Combining N-representability conditions on a budget: 6 electrons in 8 orbitals of [HOCH₂···H···BeH]⁺ with H1 1.14 Å from C and 1.98 Å from Be

The reacting complex [HOCH₂···H···BeH]⁺, with H1 1.14 Å from C and 1.98 Å from Be, in a straight line. Bond lengths in Å: C–O 1.41; C–H4 1.09. We keep 6 electrons in 8 localized RHF/6-31G* orbitals, and freeze the other 16. Filled in the mean field: 1 = σ(C–O), 2 = σ(C–H4), 3 = σ(H1–C). Empty: 4 = p(Be), 5 = σ*(H1–C), 6 = sp(Be), 7 = σ*(C–O), 8 = σ*(C–H4).

H = Σ h_pq E_pq + ½ Σ (pq|rs)(E_pq E_rs − δ_qr E_ps), where E_pq = a_p†a_q + b_p†b_q, and a and b annihilate up and down electrons. Our bounds are for this finite model, defined by these rounded integrals, with h_pq = h_qp, (pq|rs) = (qp|rs) = (rs|pq) and all others zero. Repulsion integrals under 15 were replaced by their mean field. All energies are in millihartree.
h11 = −3456, h22 = −3158, h33 = −3024, h44 = −1185, h55 = −2373, h66 = −1578, h77 = −2474, h88 = −2238, h12 = −121, h13 = −103, h15 = 58, h16 = −21, h17 = −212, h18 = −44, h23 = −141, h25 = 66, h26 = −21, h27 = −74, h28 = −336, h35 = 284, h36 = 325, h37 = −65, h38 = −54, h45 = −5, h47 = 12, h48 = 3, h56 = −252, h57 = 21, h58 = −45, h67 = 14, h68 = 26, h78 = 33
(11|11) = 813, (11|22) = 400, (11|33) = 360, (11|44) = 146, (11|55) = 432, (11|66) = 202, (11|77) = 694, (11|88) = 397, (22|22) = 709, (22|33) = 380, (22|44) = 150, (22|55) = 448, (22|66) = 207, (22|77) = 441, (22|88) = 642, (33|33) = 637, (33|44) = 224, (33|55) = 609, (33|66) = 351, (33|77) = 390, (33|88) = 373, (44|44) = 365, (44|55) = 199, (44|66) = 337, (44|77) = 149, (44|88) = 147, (55|55) = 648, (55|66) = 314, (55|77) = 469, (55|88) = 439, (66|66) = 428, (66|77) = 209, (66|88) = 202, (77|77) = 662, (77|88) = 435, (88|88) = 636
(15|15) = 16, (17|17) = 180, (25|25) = 25, (27|27) = 24, (28|28) = 156, (35|35) = 149, (36|36) = 56, (37|37) = 18, (46|46) = 38, (56|56) = 20, (57|57) = 29, (58|58) = 23, (78|78) = 23
(11|13) = 16, (11|16) = 21, (11|17) = −87, (11|27) = 37, (11|28) = 87, (11|35) = −83, (11|36) = −52, (11|37) = 32, (11|56) = 28, (11|57) = −21, (11|58) = 25, (22|12) = 16, (22|17) = 85, (22|18) = 22, (22|23) = 20, (22|26) = 21, (22|35) = −89, (22|36) = −57, (22|38) = 27, (22|56) = 24, (22|57) = 27, (22|78) = 18, (33|15) = −29, (33|17) = 73, (33|23) = 20, (33|25) = −33, (33|28) = 81, (33|35) = 44, (33|36) = −106, (33|56) = −27, (33|57) = −16, (33|78) = −20, (44|35) = 31, (44|36) = 36, (55|15) = −21, (55|17) = 89, (55|23) = 17, (55|25) = −23, (55|28) = 109, (55|36) = −108, (66|17) = 19, (66|28) = 22, (66|35) = 60, (66|36) = 27, (66|56) = −22, (77|16) = 17, (77|17) = −33, (77|27) = 25, (77|28) = 103, (77|35) = −96, (77|36) = −60, (77|37) = 20, (77|56) = 30, (77|58) = 20, (88|17) = 84, (88|18) = 16, (88|26) = 19, (88|28) = −18, (88|35) = −89, (88|36) = −56, (88|38) = 20, (88|56) = 24, (88|57) = 20
(12|27) = 15, (15|57) = 17, (17|28) = 36, (17|35) = −32, (17|36) = −17, (18|78) = 15, (23|25) = −16, (25|58) = 21, (27|78) = 20, (28|35) = −37, (28|36) = −20, (35|56) = −46, (37|57) = −19, (38|58) = −16

What is the best lower bound on the energy E of the lowest singlet that we can find, if the conditions that we add to P, Q and G may cost 6000 in all? The variational 2-RDM (two-electron reduced density matrix) lower bound, or bootstrap, is a semidefinite program. Its unknowns are the one- and two-body moments (expectation values), and it minimizes ⟨H⟩ under conditions that the true state meets. The moments that it finds, the minimizer, need not be those of any state. They can be taken real, and averaged over spin rotations. We start with the sum rules ⟨N⟩ = 6, ⟨E_pq N⟩ = 6⟨E_pq⟩ and ⟨S²⟩ = 0, and with ⟨O†O⟩ ≥ 0 for every O that removes two electrons (the P condition), adds two (Q) or moves one (G).

For orbital 1, say, α1 = a1†a1, β1 = b1†b1, α1′ = 1 − α1, n1 = E11, m1 = 2 − n1, S1 is its spin, and s1 and d1 project on single and double occupation. A configuration lists the number of electrons in each orbital. The upper bound comes from a trial state, here the lowest singlet eigenvector, at −12609.448. Its main configurations, with their weights rounded down, are 22200000 97.1%, 02200020 0.75%, 20200002 0.74%, 22002000 0.66%, 22000200 0.19%, 21101001 0.09%. Numbers are computed in floating point unless they are called proved. Proved bounds are rounded outwards. Unproved energies and gains can be off by 1 in their last digit, as we round them so that they add up. Working uses the printed numbers, an expectation value given without working uses the unrounded moments, and a 0 may be a small number rounded.

P, Q and G give −12612.149, which leaves a gap of 2.701. We show a few of the moments, rounded, in units of 10⁻⁵. We mostly pick ones that differ a lot from the trial state's, or that a test below depends on.
moment | meaning | trial state | minimizer
d7 | σ*(C–O) doubly occupied | 796 | 897
m1m3 | holes in σ(C–O) times holes in σ(H1–C) | 147 | 1383
m1n7 | holes in σ(C–O) times electrons in σ*(C–O) | 3262 | 3589
m2m3 | holes in σ(C–H4) times holes in σ(H1–C) | 225 | 1576
S1·S7 | spin correlation of σ(C–O) and σ*(C–O) | −121 | −99
S5·S7 | spin correlation of σ*(H1–C) and σ*(C–O) | 1 | 22
E71² | a pair from σ(C–O) to σ*(C–O) | −17449 | −17867
Against the trial state, the minimizer changes the terms of H that move no electrons by +4.97. Among the others, it saves most on moving a pair from σ(C–O) to σ*(C–O) (−0.75), then a pair from σ(H1–C) to σ*(H1–C) (−0.72), then a pair from σ(H1–C) to sp(Be) (−0.72).
With K = n4 + n5 + n6 + n7 + n8 electrons excited, ⟨K(K − 1)⟩/⟨K⟩ would be 1 for double excitations alone. It is 1.04 in the trial state and 2.15 in the minimizer, whose excitations come in larger bunches.

Erdahl's T1 condition is ⟨O†O + OO†⟩ ≥ 0 for any sum O of products of three annihilators. The three-body terms cancel. T2 is like T1, but for products of a creator followed by two annihilators. The negative eigenvalues of the whole T1 matrix, over spin orbitals, add up to −10284 in those units, with most weight on products of the orbitals 137 (7%), 157 (6%), 127 (5%) and 238 (5%). Those of T2 add up to −54880, led by 3†28 (2%), 3†17 (2%), 1†28 (2%) and 7†16 (2%).

To find the numbered tests, we scan thousands of simple inequalities at the minimizer, and pick a few that it breaks, favouring short ones with a large estimated gain.

(1) X = β1′ + α7 − β7 takes integer values, so X(X − 1) ≥ 0.
⟨½X(X − 1)⟩ = ⟨β7 + β1′α7 − β1′β7 − α7β7⟩ = 946 + 864 − 930 − 897 = −17, which is impossible. The trial state gives 1.8.

(2) W = 3 S1·S7 − S5·S7 vanishes unless σ*(C–O) has an unpaired electron. If only orbital 1 has one too, W ≥ −9/4, and if only 5 has, W ≥ −¼. If both have, W is ½ in the quartet and −½ ± ½√13 in the doublets. So, rounding down, W ≥ −(19/8) s7.
⟨(19/8) s7 + 3 S1·S7 − S5·S7⟩ = (19/8)(98) + 3(−99) − 22 ≈ −86, which is impossible. The trial state gives 28.3.

(3) This tests the amplitude for moving a pair from σ(C–O) to σ(H1–C) with the T1 operators u = a1b1a7, v = a2b2a7 and w = a3b3a7, writing (u,v) for ⟨u†v + vu†⟩.
(u,u) = ⟨α1β1α7 + α1′β1′α7′⟩ = ⟨α7 + α1′β1′ − α1′α7 − β1′α7⟩ = 946 + 845 − 930 − 864 = −3, which is already impossible
(v,v) = ⟨α2β2α7 + α2′β2′α7′⟩ = ⟨α7 + α2′β2′ − α2′α7 − β2′α7⟩ = 946 + 921 − 277 − 261 = 1329
(w,w) = ⟨α3β3α7 + α3′β3′α7′⟩ = ⟨α7 + α3′β3′ − α3′α7 − β3′α7⟩ = 946 + 1046 − 330 − 304 = 1358
(u,v) = ⟨a2†b2†b1a1⟩ = 204
(u,w) = ⟨a3†b3†b1a1⟩ = 284
(v,w) = ⟨a3†b3†b2a2⟩ = 201
For O = 8u − v − w, (O,O) = 64(−3) + 1329 + 1358 − 16(204) − 16(284) + 2(201) = −4911, which is impossible. The trial state gives 1575.

(4) This tests the amplitude for moving an electron from σ(C–O) to σ*(C–O) with the T2 operators u = b7†a1a7 and v = b5†a5a7.
(u,u) = ⟨α1α7β7′ + α1′α7′β7⟩ = ⟨α7 − α1′α7 + α1′β7 − α7β7⟩ = 946 − 930 + 864 − 897 = −17, which is already impossible
(v,v) = ⟨α5β5′α7 + α5′β5α7′⟩ = ⟨β5 − α5β5 + α5α7 − β5α7⟩ = 879 − 808 + 173 − 158 = 86
(u,v) = ⟨−a5†b7†b5a1⟩ = 29
For O = 5u − v, (O,O) = 25(−17) + 86 − 10(29) = −629, which is impossible. The trial state gives 134. Mixing in 629/763 ≈ 82% of the trial state would repair it, so alone it can close at most that much of the gap.

Braces limit O to some orbitals. Three sets in braces give the orbitals for each of O's three factors. Doublet or quartet limits O to that spin. We can ask that a few orbitals have a positive reduced density matrix, with only the electron numbers and spins that the other orbitals can complete. Its higher moments are new unknowns, shared with any other condition on those orbitals.
A condition's cost is its number of Lagrange multipliers: one for an equation or inequality, and r(r + 1)/2 for each spin block with r rows, which makes 6304 for P, Q and G. Its least eigenvalue is that of its matrix at the current minimizer, in the moments' units, with a row for each distinct product of operators. Its gain is the rise in the bound when we add it and solve again. A density matrix has a row for each allowed state. Higher moments are chosen to make the least eigenvalue as large as possible, even where kept conditions share them.
These are the candidates, each tried on its own. Some come from the tests. The others are of types drawn at random, with any orbitals picked from many choices for a large estimated gain, at this minimizer or at the one with another candidate added.
condition | cost | least eigenvalue | gain
(a) (4) alone | 1 | – | 0.052
(b) (2) for every choice of orbitals | 336 | – | 0.040
(c) density matrix of {2,3,5,8} | 902 | −10 | 0.661
(d) doublet T2 on {1,5,6,7,8}†{1,7}{1,2,3,7} | 1830 | −120 | 0.416
(e) T1 on {1,2,3}{2,5,7,8}{1,3,5,7,8} | 2020 | −256 | 1.118
(f) T1 on {2,3,5,6,7,8} | 2695 | −307 | 1.014
(g) T1 on {1,2,3,5,7,8} | 2695 | −278 | 1.261
(h) T2 on {3,5,6}†{5,6,7}{1,2,3,5,6} | 3747 | −112 | 0.269

Do the gains add? We try some pairs.
conditions | cost | sum of their gains | gain together
(a) and (f) | 2696 | 1.066 | 1.030
(a) and (g) | 2696 | 1.313 | 1.263
(b) and (e) | 2356 | 1.158 | 1.120
(b) and (g) | 3031 | 1.301 | 1.261
(c) and (d) | 2732 | 1.077 | 1.067
(c) and (e) | 2922 | 1.779 | 1.449
(c) and (f) | 3597 | 1.675 | 1.175
(c) and (h) | 4649 | 0.930 | 0.834
(d) and (e) | 3850 | 1.534 | 1.226
(d) and (f) | 4525 | 1.430 | 1.264
(d) and (g) | 4525 | 1.677 | 1.322
(f) and (g) | 5390 | 2.275 | 1.720
Of these pairs, (f) and (g) overlap most, by 0.555. No pair gains much more than its parts.

These are all the combinations that fit the budget and leave no room for another candidate.
conditions | cost | sum of their gains | gain together
(a), (b), (c), (d) and (e) | 5089 | 2.287 | 1.593
(a), (b), (c), (d) and (f) | 5764 | 2.183 | 1.419
(a), (b), (c), (d) and (g) | 5764 | 2.430 | 1.694
(a), (b), (c), (e) and (f) | 5954 | 2.885 | 1.755
(a), (b), (c), (e) and (g) | 5954 | 3.132 | 1.602
(a), (b), (c) and (h) | 4986 | 1.022 | 0.869
(a), (b), (d) and (h) | 5914 | 0.777 | 0.704
(a), (b), (f) and (g) | 5727 | 2.367 | 1.720
(a), (e) and (h) | 5768 | 1.439 | 1.326
We keep (a), (b), (c), (e) and (f). Adding up the separate gains would have chosen (a), (b), (c), (e) and (g), and lost 0.153.

The gap is now 0.946. What is still wrong with the minimizer? The unit is now 10⁻⁴.
moment | meaning | trial state | minimizer
m1m3 | holes in σ(C–O) times holes in σ(H1–C) | 15 | 97
m1n6 | holes in σ(C–O) times electrons in sp(Be) | 6 | 82
n6n7 | electrons in sp(Be) times electrons in σ*(C–O) | 5 | 77
E63² | a pair from σ(H1–C) to sp(Be) | −892 | −974
E61n7 | an electron from σ(C–O) to sp(Be), times electrons in σ*(C–O) | 0 | −16
Against the trial state, the minimizer changes the terms of H that move no electrons by +2.58. Among the others, it saves most on moving a pair from σ(H1–C) to sp(Be) (−0.46), then a pair from σ(C–H4) to σ*(C–H4) (−0.28), then an electron from σ*(H1–C) to sp(Be) (−0.28).
⟨K(K − 1)⟩/⟨K⟩ is 1.47, against 1.04 in the trial state.

The negative eigenvalues of T1 add up to −128, led by 116 (18%), 137 (9%), 167 (9%) and 117 (6%). Those of T2 add up to −985, led by 7†16 (9%), 5†16 (5%), 7†17 (5%) and 6†57 (5%).

(5) This tests the amplitude for moving a pair from σ(C–O) to σ*(C–O) with the T2 operators u = b7†a1a6, v = b7†a3a7 and w = b1†a6a7.
(u,u) = ⟨α1α6β7′ + α1′α6′β7⟩ = ⟨α6 − α1′α6 + α1′β7 − α6β7⟩ = 37 − 21 + 80 − 19 = 77
(v,v) = ⟨α3α7β7′ + α3′α7′β7⟩ = ⟨α7 − α3′α7 + α3′β7 − α7β7⟩ = 91 − 24 + 23 − 82 = 8
(w,w) = ⟨β1′α6α7 + β1α6′α7′⟩ = ⟨1 − β1′ − α6 − α7 + β1′α6 + β1′α7 + α6α7⟩ = 10000 − 91 − 37 − 91 + 20 + 80 + 19 = 9900
(u,v) = ⟨a3†a7†a6a1⟩ = 18
(u,w) = ⟨a7†b7†b1a1⟩ = −880
(v,w) = ⟨−a6†b7†b1a3⟩ = −93
For O = 12u − 8v + w, (O,O) = 144(77) + 64(8) + 9900 − 192(18) + 24(−880) − 16(−93) = −1588, which is impossible. The trial state gives 2600.

(6) This tests the amplitude for moving an electron from σ(C–O) to sp(Be) with the T1 operators u = a1b1a7, v = a1b6a7 and w = a3b3a7.
(u,u) = ⟨α1β1α7 + α1′β1′α7′⟩ = ⟨α7 + α1′β1′ − α1′α7 − β1′α7⟩ = 91 + 80 − 88 − 80 = 3
(v,v) = ⟨α1β6α7 + α1′β6′α7′⟩ = ⟨α1′ − α1′β6 − α1′α7 + β6α7⟩ = 91 − 20 − 88 + 19 = 2
(w,w) = ⟨α3β3α7 + α3′β3′α7′⟩ = ⟨α7 + α3′β3′ − α3′α7 − β3′α7⟩ = 91 + 99 − 24 − 23 = 143
(u,v) = ⟨−b6†b1α1′ + b6†b1α7⟩ = −0 + (−5) = −5
(u,w) = ⟨a3†b3†b1a1⟩ = 14
(v,w) = ⟨a1†b6†b3a3⟩ = 0
For O = 12u + 10v − w, (O,O) = 144(3) + 100(2) + 143 + 240(−5) − 24(14) − 20(0) = −761, which is impossible. The trial state gives 295.

T2′ extends T2 by letting each of its two squares add its own single annihilators, on any of the same orbitals, to O.
Leaving out each addition in turn would lose 0.004, 0.000, 0.151, 0.564 and 0.290. So (2) for every choice of orbitals could now be dropped. For comparison, P, Q and G would leave 0.642 with all of T1 at a cost of 15792, or 0.035 with all of T2′ at a cost of 164856.

For the conditions that we kept, the Lagrange multipliers write H as a constant plus terms with nonnegative expectation values (a sum-of-squares certificate, too long to print). Rounding them and the trial state, checking in exact arithmetic and rounding the result outwards proves −12610.395 ≤ E ≤ −12609.447.
Evaluating the certificate in the trial state shows where the remaining gap is, rounded so as to add up: 0.115 in P, 0.024 in Q, 0.397 in G, 0.007 in (4), 0.058 in the density matrix of {2,3,5,8}, 0.222 in T1 on {1,2,3}{2,5,7,8}{1,3,5,7,8} and 0.123 in T1 on {2,3,5,6,7,8}. The other condition has under 0.001.